The anatomy of a DQG certificate for triplet SeO, (8e, 10o)

The bond length is set to 1.64 Å. H is the Coulomb Hamiltonian of 8 electrons in the 10 natural orbitals of a ³A₂ CASSCF/cc-pVDZ solution, with 17 inner orbitals (10 a₁, 1 a₂, 3 b₁, 3 b₂) kept full. This finite model is defined by its integrals in double precision, and its lower bounds say nothing about the continuum.

Orbitals (C2v labels; main atomic weights; outer means beyond the valence shells):
1 (a₁): σ; O 2p 65%, Se 4p 33%
2 (b₁), 3 (b₂): π; O 2p 62%, Se 4p 37%
4 (b₁), 5 (b₂): π*; Se 4p 63%, O 2p 36%
6 (a₁): σ*; Se 4p 49%, O 2p 26%, non-valence 11%
7 (b₁), 8 (b₂): outer O pπ
9 (a₁), 10 (a₂): outer O dδ

The determinant Φ with occupations |2221100000⟩ and unpaired spins up lies at −2474.6009 hartree. E is H's lowest triplet eigenvalue, in millihartree (mEh) from there, and −E will be called the correlation energy. Which spin and symmetry blocks of the D, Q and G conditions carry the lower bound, and which squares hold its slack?

Energy bounds are rounded outwards (lower ones down, upper ones up). The gaps and percentages that follow come from the printed numbers, except the channels' shares in Φ and Ψ, which are rounded to add up to 100%.

⟨H⟩ is linear in the one- and two-electron density matrices (the moments), so its minimum under conditions that every state obeys is a lower bound, here certified in interval arithmetic. The minimizing moments are called the optimum. With annihilators a, occupations n = a†a and their total N, ⟨B†B⟩ ≥ 0 for any linear combination B of monomials aa (D), a†a† (Q) or a†a (G). For aaa (T1) or a†aa (T2), the three-electron terms cancel in ⟨B†B + BB†⟩ ≥ 0. T2′ is ⟨B†B + CC†⟩ ≥ 0, where C is of type a†aa and B adds single annihilators to it. The moments are averaged over the triplet (Φ's and Ψ's below, too), and obey the sum rules ⟨S²⟩ = 2 and ⟨X(N − 8)⟩ = 0 for X = 1 or a†a. So the 8 electrons form 9 singlet and 19 triplet pairs, and the 12 holes 20 and 46. The singlet operators are P(p,q) = (a_p↑a_q↓ + a_q↑a_p↓)/√2, P(p,p) = a_p↑a_p↓ and C(p,q) = (a†_p↑a_q↑ + a†_p↓a_q↓)/√2, and the triplets are represented by R(p,q) = a_p↑a_q↑ and M(p,q) = a†_p↑a_q↓. Each condition thus splits into a singlet and a triplet channel, which are matrices with a row for each operator.

Full CI (5,220 ³A₂ functions) gives a state Ψ with the leading weights |2221100000⟩ 0.931, |2112200000⟩ 0.016, |1122110000⟩ 0.0085, |1211210000⟩ 0.0085, |0221120000⟩ 0.0069, |2121101000⟩ 0.0030 and occupations 1.958, 1.957, 1.957, 1.025, 1.025, 0.043, 0.016, 0.016, 0.002, 0.002. Ψ proves E ≤ −141.439 and is numerically exact, so a lower bound's gap to that is its own slack. DQG gives E ≥ −161.9 in 0.4 s, a gap of 20.461 mEh, or 14% of the correlation energy.

The multipliers found write H − L = Σ w B†B, with L the bound and w ≥ 0 in mEh, up to the sum rules and the spin average. So in Φ the squares add up to −L = 161.9 mEh. These are the largest, with the leading terms of each normalized B (all such details are uncertified).
block | terms of B that annihilate Φ | its other terms | w | ⟨B†B⟩ in Φ | product
G singlet A₁ | 0.46 C(1,6) − 0.35 C(4,7) − 0.35 C(5,8) + … | 0.16 C(4,2) − 0.16 C(5,3) + 0.13 C(6,1) + 0.09 C(4,4) + 0.09 C(5,5) + … | 1961 | 0.058 | 114
G singlet A₁ | 0.61 C(1,6) − 0.49 C(2,7) + 0.49 C(3,8) + … | 0.08 C(4,2) − 0.08 C(5,3) − 0.03 C(7,4) − 0.03 C(8,5) − 0.03 C(7,2) + … | 541 | 0.0098 | 5.30
G singlet B₁ | 0.63 C(2,9) − 0.63 C(3,10) − 0.32 C(4,9) + … | 0.03 C(9,2) − 0.03 C(10,3) − 0.03 C(9,4) − 0.03 C(10,5) + 0.02 C(6,4) + … | 2254 | 0.0023 | 5.18
G singlet B₂ | 0.63 C(2,10) + 0.63 C(3,9) − 0.32 C(4,10) + … | 0.03 C(9,3) + 0.03 C(10,2) + 0.03 C(9,5) − 0.03 C(10,4) + 0.02 C(6,5) + … | 2254 | 0.0023 | 5.18
That is 80% of the sum.

In Ψ they add up to the gap, and the bound would be exact if every B annihilated Ψ. These are the largest there.
block | terms of B that annihilate Φ | its other terms | w | ⟨B†B⟩ in Ψ | product
G singlet A₁ | 0.46 C(1,6) − 0.35 C(4,7) − 0.35 C(5,8) + … | 0.16 C(4,2) − 0.16 C(5,3) + 0.13 C(6,1) + 0.09 C(4,4) + 0.09 C(5,5) + … | 1961 | 0.0010 | 1.96
G singlet A₁ | 0.61 C(1,6) − 0.49 C(2,7) + 0.49 C(3,8) + … | 0.08 C(4,2) − 0.08 C(5,3) − 0.03 C(7,4) − 0.03 C(8,5) − 0.03 C(7,2) + … | 541 | 0.0025 | 1.35
G singlet A₁ | 0.42 C(1,6) − 0.36 C(2,4) + 0.36 C(3,5) + … | 0.41 C(1,1) − 0.19 C(4,4) − 0.19 C(5,5) − 0.11 C(2,2) − 0.11 C(3,3) + … | 334 | 0.0033 | 1.10
G triplet A₁ | 0.56 M(6,6) + 0.43 M(1,1) + 0.35 M(7,7) + … | −0.02 M(4,2) + 0.02 M(5,3) − 0.01 M(6,1) − 0.01 M(4,4) − 0.01 M(5,5) + … | 458 | 0.0019 | 0.870
That is 26% of the sum.

Each channel's share of those two sums, over all its squares before rounding, and the bound without it:
channel | rows | in Φ | in Ψ | E ≥ without it | factor on the gap
D singlet | 55 | 5% | 9% | −171.8 | ×1.48
D triplet | 45 | 1% | 10% | −181.4 | ×1.95
Q singlet | 55 | 3% | 10% | −184.4 | ×2.10
Q triplet | 45 | 1% | 1% | −162.1 | ×1.01
G singlet | 100 | 83% | 50% | −1074 | ×45.6
G triplet | 100 | 7% | 20% | −171.4 | ×1.46

Without the G singlet, the optimum violates G, for example on orbitals 6 [σ*] and 7 [outer O pπ]. Take B₁ = a†₇↑a₆↑ and B₂ = a†₇↓a₆↓.
rounded mean of | Ψ | optimum
B₁†B₁ = n₆↑(1−n₇↑) = n₆↑ − n₆↑n₇↑ | 0.021 | −0.014
B₂†B₂ = n₆↓(1−n₇↓) = n₆↓ − n₆↓n₇↓ | 0.021 | −0.014
B₁†B₂ = a†₆↑a₇↑a†₇↓a₆↓ = −a†₆↑a†₇↓a₇↑a₆↓ | 0.001 | −0.044
The last column's −0.014 for B₁ is already impossible, and the cross term makes it worse. For B = B₁ + B₂, ⟨B†B⟩ = −0.014 − 0.014 − 2×0.044 = −0.116, against 0.044 in Ψ.

Without the Q singlet, the optimum violates Q, for example on orbitals 2 [π] and 4 [π*]. Take B₁ = a†₂↑a†₂↓ and B₂ = a†₄↑a†₄↓.
rounded mean of | Ψ | optimum
B₁†B₁ = (1−n₂↑)(1−n₂↓) = 1 − n₂↑ − n₂↓ + n₂↑n₂↓ | 0.003 | 0.001
B₂†B₂ = (1−n₄↑)(1−n₄↓) = 1 − n₄↑ − n₄↓ + n₄↑n₄↓ | 0.004 | −0.001
B₁†B₂ = a₂↓a₂↑a†₄↑a†₄↓ = a†₄↑a†₄↓a₂↓a₂↑ | −0.001 | −0.120
The last column's −0.001 for B₂ is already impossible, and the cross term makes it worse. For B = B₁ + B₂, ⟨B†B⟩ = 0.001 − 0.001 − 2×0.120 = −0.240, against 0.005 in Ψ.

Without the D triplet, the optimum violates D, for example on orbitals 2 [π] and 7 [outer O pπ]. For B = a₇↑a₂↑, B†B = n₂↑n₇↑ has the mean 0.003 in Ψ, but −0.002 in that optimum.

Without the D singlet, the optimum violates D, for example on orbitals 4 [π*] and 7 [outer O pπ]. Take B₁ = a₄↓a₄↑ and B₂ = a₇↓a₇↑.
rounded mean of | Ψ | optimum
B₁†B₁ = n₄↑n₄↓ | 0.029 | 0.048
B₂†B₂ = n₇↑n₇↓ | 0.002 | 0.002
B₁†B₂ = a†₄↑a†₄↓a₇↓a₇↑ | −0.001 | −0.029
In the last column the cross term's size exceeds the Cauchy–Schwarz limit √(0.048×0.002) = 0.010. For B = B₁ + 2B₂, ⟨B†B⟩ = 0.048 + 4×0.002 − 4×0.029 = −0.060, against 0.033 in Ψ.

Without the G triplet, the optimum violates G, for example on orbitals 1 [σ] and 6 [σ*]. Take B₁ = a†₁↑a₁↓ and B₂ = a†₆↑a₆↓.
rounded mean of | Ψ | optimum
B₁†B₁ = (1−n₁↑)n₁↓ = n₁↓ − n₁↑n₁↓ | 0.0128 | 0.0108
B₂†B₂ = (1−n₆↑)n₆↓ = n₆↓ − n₆↑n₆↓ | 0.0128 | 0.0093
B₁†B₂ = a†₁↓a₁↑a†₆↑a₆↓ = a†₁↓a†₆↑a₆↓a₁↑ | −0.0118 | −0.0117
In the last column the cross term's size exceeds the Cauchy–Schwarz limit √(0.0108×0.0093) = 0.0100. For B = B₁ + B₂, ⟨B†B⟩ = 0.0108 + 0.0093 − 2×0.0117 = −0.0033, against 0.0020 in Ψ.

Dropping a single symmetry block of G gives these lower bounds, and factors on the gap.
symmetry | rows | singlet | triplet
A₁ | 28 | −1028 (×43.3) | −168.1 (×1.30)
A₂ | 24 | −166.3 (×1.22) | −162.0 (×1.00)
B₁ | 24 | −178.9 (×1.83) | −162.9 (×1.05)
B₂ | 24 | −178.9 (×1.83) | −162.9 (×1.05)

Adding three-index channels to DQG, one at a time:
added | rows | E ≥ | gap closed | seconds
T1 doublet | 330 | −155.55 | 31% | 1
T1 quartet | 120 | −161.21 | 3.4% | 0.5
T2′ doublet | 1010 | −142.791 | 93% | 6.2
T2′ quartet | 450 | −156.48 | 26% | 1.2
all four | 1910 | −142.731 | 94% | 8.0